Choosing moments to bound the energy of a sawtooth ring of 3 triangles in the Hubbard model

The six sites have one orbital each, and the nine bonds are 1–2–3, 1–3, 1–4, 1–5, 2–4, 2–6, 3–5 and 3–6. The Hamiltonian is H = −t Σ hᵢⱼ + U Σ nᵢ↑nᵢ↓, where hᵢⱼ = Σσ (c†ᵢσ cⱼσ + h.c.) hops along a bond. Here t = 1 and U = 3, so energies are in units of t.

E₀ is the lowest energy of this finite lattice model with eight electrons. Which of 12 families of constraints raise a lower bound on it most cheaply?

Bounds are rounded outwards (lower ones down, upper ones up). Unless stated otherwise, gaps and percentages come from the printed numbers.

The one-electron levels are −3.236, −0.618 (twice), 1.236 and 1.618 (twice), so eight free electrons close a shell below a gap of 0.382, at a total of −6.47. With the interaction, the best determinant found, which breaks spin symmetry with |n↑ − n↓| up to 0.59, gives E₀ ≤ 1.28781, and a numerical eigenvector of spin 0 over 225 determinants gives E₀ ≤ 0.88534. Their difference, 0.40247, serves as the correlation energy.

A ground state makes the matrix ⟨A†B⟩ positive semidefinite for A, B in any list of operators, and has ⟨A†(Σnᵢ − 8)⟩ = 0, so the least ⟨H⟩ under these conditions is a lower bound. The first list has 1, cᵢσ, nᵢ, nᵢ↑nᵢ↓, cᵢ↑cᵢ↓, the spins Sᵢ and their adjoints. Averaging over spin rotations and the six permutations of the sites that preserve H leaves 30 unknown moments, and the bound is −0.47214. No state has the optimal moments found. They make site 1 empty, single and double with probabilities p₀ = 0.000, p₁ = 0.965 and p₂ = 0.035, for which Cauchy–Schwarz limits √(⟨h₁₂⟩² + ⟨h₁₃⟩² + ⟨h₁₄⟩² + ⟨h₁₅⟩²) to √(8p₁)(√p₀ + √p₂) = 0.52, yet they have √(0.965² + 0.965² + 0.596² + 0.596²) = 1.60.

At site 1 the equations of motion are
  [c₁↑, H] = −c₂↑ − c₃↑ − c₄↑ − c₅↑ + 3n₁↓c₁↑,
  [n₁↓c₁↑, H] = 3n₁↓c₁↑ − (n₁↓c₂↑ − S⁻₁c₂↓ + c†₂↓c₁↑c₁↓) − (n₁↓c₃↑ − S⁻₁c₃↓ + c†₃↓c₁↑c₁↓) − (n₁↓c₄↑ − S⁻₁c₄↓ + c†₄↓c₁↑c₁↓) − (n₁↓c₅↑ − S⁻₁c₅↓ + c†₅↓c₁↑c₁↓).
They suggest some of these 12 candidates, each taken together with adjoints, spin-rotated images and i ↔ j:
- Hubbard operators: nᵢ↓cᵢ↑ on the 6 sites
- spin-flip hops: c†ᵢ↑cⱼ↓ on the 9 bonds
- singlet pairs: cᵢ↑cⱼ↓ − cᵢ↓cⱼ↑ on the 9 bonds
- spin-dressed electrons: Sᶻᵢcⱼ↑ + S⁻ᵢcⱼ↓ on the 9 bonds
- charge-dressed electrons: nᵢcⱼ↑ on the 9 bonds
- pair-dressed holes: c†ⱼ↓cᵢ↑cᵢ↓ on the 9 bonds
- exchange operators: Sᵢ·Sⱼ on the 9 bonds
- spin twists: Sᵢ×Sⱼ on the 9 bonds
- distant charge dressings: nᵢcₖ↑ on the 6 pairs i, k two bonds apart
- distant hops: c†ᵢσ cₖσ′ on the 6 pairs i, k two bonds apart
- three-site density matrices: ρ ⪰ 0 on the 13 connected triples
- four-site density matrices: ρ ⪰ 0 on the 12 connected sets of four

Each round tries every candidate left. The table gives the share of the remaining gap that it closes, and in brackets the moments that it adds. Of those that close at least 2% and a third of the round's largest share, the best per added moment is kept. A row ends when its family is kept. We stop after five rounds. Figures for sets whose bounds aren't printed use unrounded values.

candidate | round 1 | round 2 | round 3 | round 4 | round 5
Hubbard operators | 38% (10)
spin-flip hops | 0% (26) | 0% (23) | 0% (17) | 0.2% (12) | 0% (0)
singlet pairs | 14% (18) | 0% (15) | 0% (15) | 1% (10) | 0.4% (0)
spin-dressed electrons | 0% (43) | 69% (46)
charge-dressed electrons | 16% (42) | 36% (45) | 35% (62)
pair-dressed holes | 19% (39) | 1% (48) | 13% (63) | 13% (80) | 14% (0)
exchange operators | 0% (19) | 0% (19) | 0.1% (16) | <0.1% (13) | 0.5% (0)
spin twists | 0% (8) | 0% (8) | 0% (8) | 0% (8) | 0% (0)
distant charge dressings | 9% (24) | 3% (26) | 2% (50) | 9% (34) | 92% (12)
distant hops | 21% (28) | 0% (25) | 0.1% (19) | 0.3% (15) | 20% (6)
three-site density matrices | 77% (182) | 70% (172) | 53% (141) | 32% (113) | 0% (0)
four-site density matrices | 99% (1518) | 99% (1508) | 98% (1462) | 98% (1400)

round | added | moments | largest block | seconds for the kept set | E₀ ≥ | gap/correlation energy
1 | Hubbard operators | 40 | 8 | 0.04 | 0.04510 | 209%
2 | spin-dressed electrons | 86 | 17 | 0.03 | 0.62453 | 65%
3 | charge-dressed electrons | 148 | 26 | 0.07 | 0.71581 | 42%
4 | four-site density matrices | 1548 | 26 | 5.0 | 0.88135 | 0.99%
5 | distant charge dressings | 1560 | 29 | 6.6 | 0.88502 | 0.080%

The spin-dressed electrons work together with the Hubbard operators: they raise the bound by under 0.001 in round 1, but by 0.57943 in round 2. Once the spin-dressed electrons are in, the gain from three-site density matrices falls from 0.589 to 0.137. Leaving one family out of the final set multiplies its gap by 13 (Hubbard operators), 3.4 (spin-dressed electrons), 14 (charge-dressed electrons), 491 (four-site density matrices) and 12 (distant charge dressings).

Here are some uncertified moments of the optima found, beside the symmetry-averaged trial state's. Spin correlations are left out where the energy needn't fix them yet.

moment | round 1 | round 2 | round 5 | trial state
⟨n₁⟩ | 1.266 | 1.295 | 1.253 | 1.253
⟨n₄⟩ | 1.401 | 1.372 | 1.414 | 1.414
⟨n₁↑n₁↓⟩ | 0.269 | 0.336 | 0.316 | 0.316
⟨n₄↑n₄↓⟩ | 0.403 | 0.378 | 0.424 | 0.424
⟨h₁₂⟩ | 0.432 | 0.486 | 0.597 | 0.598
⟨h₁₄⟩ | 0.784 | 0.725 | 0.664 | 0.663
⟨S₁·S₂⟩ | – | −0.025 | −0.089 | −0.089
⟨S₁·S₄⟩ | – | −0.040 | −0.012 | −0.012

The mean occupations per one-electron orbital, each rounded on its own, are:

level | round 1 | round 2 | round 5 | trial state
−3.236 | 2.000 | 1.979 | 1.991 | 1.991
−0.618 | 1.994 | 1.953 | 1.887 | 1.887
1.236 | 0.832 | 1.074 | 1.606 | 1.609
1.618 | 0.590 | 0.521 | 0.314 | 0.313

With the multipliers checked in interval arithmetic, the families kept give 0.88502 ≤ E₀ ≤ 0.88534. For other values of U, here is the bracket with the first list and Hubbard operators, and the share of it that one more family closes.

U | −8 | −2 | 1 | 2 | 4 | 8 | 16
E₀ ≤ | −34.134 | −12.577 | −3.812 | −1.387 | 3.069 | 11.420 | 27.637
E₀ ≥ | −34.706 | −12.911 | −4.047 | −1.978 | 2.055 | 10.071 | 26.079
spin-flip hops | 0% | 0% | 0% | 0% | 0% | 0% | 0%
singlet pairs | 0% | 0% | 0% | 0% | 0% | 0% | 0%
spin-dressed electrons | 18% | 35% | 77% | 72% | 68% | 68% | 68%
charge-dressed electrons | 76% | 59% | 45% | 36% | 37% | 40% | 43%
pair-dressed holes | 20% | 12% | 15% | 3% | 1% | 0.2% | 0.1%
exchange operators | 0% | 0% | 0% | 0% | 0% | 0% | 0%
spin twists | 0% | 0% | 0% | 0% | 0% | 0% | 0%
distant charge dressings | 7% | 4% | 4% | 3% | 3% | 3% | 3%
distant hops | 0% | 0% | 0% | 0% | 0% | 0% | 0%
three-site density matrices | 69% | 60% | 76% | 71% | 70% | 71% | 71%
four-site density matrices | 99.9% | >99.9% | 99.9% | 99.8% | 99% | 99% | 98%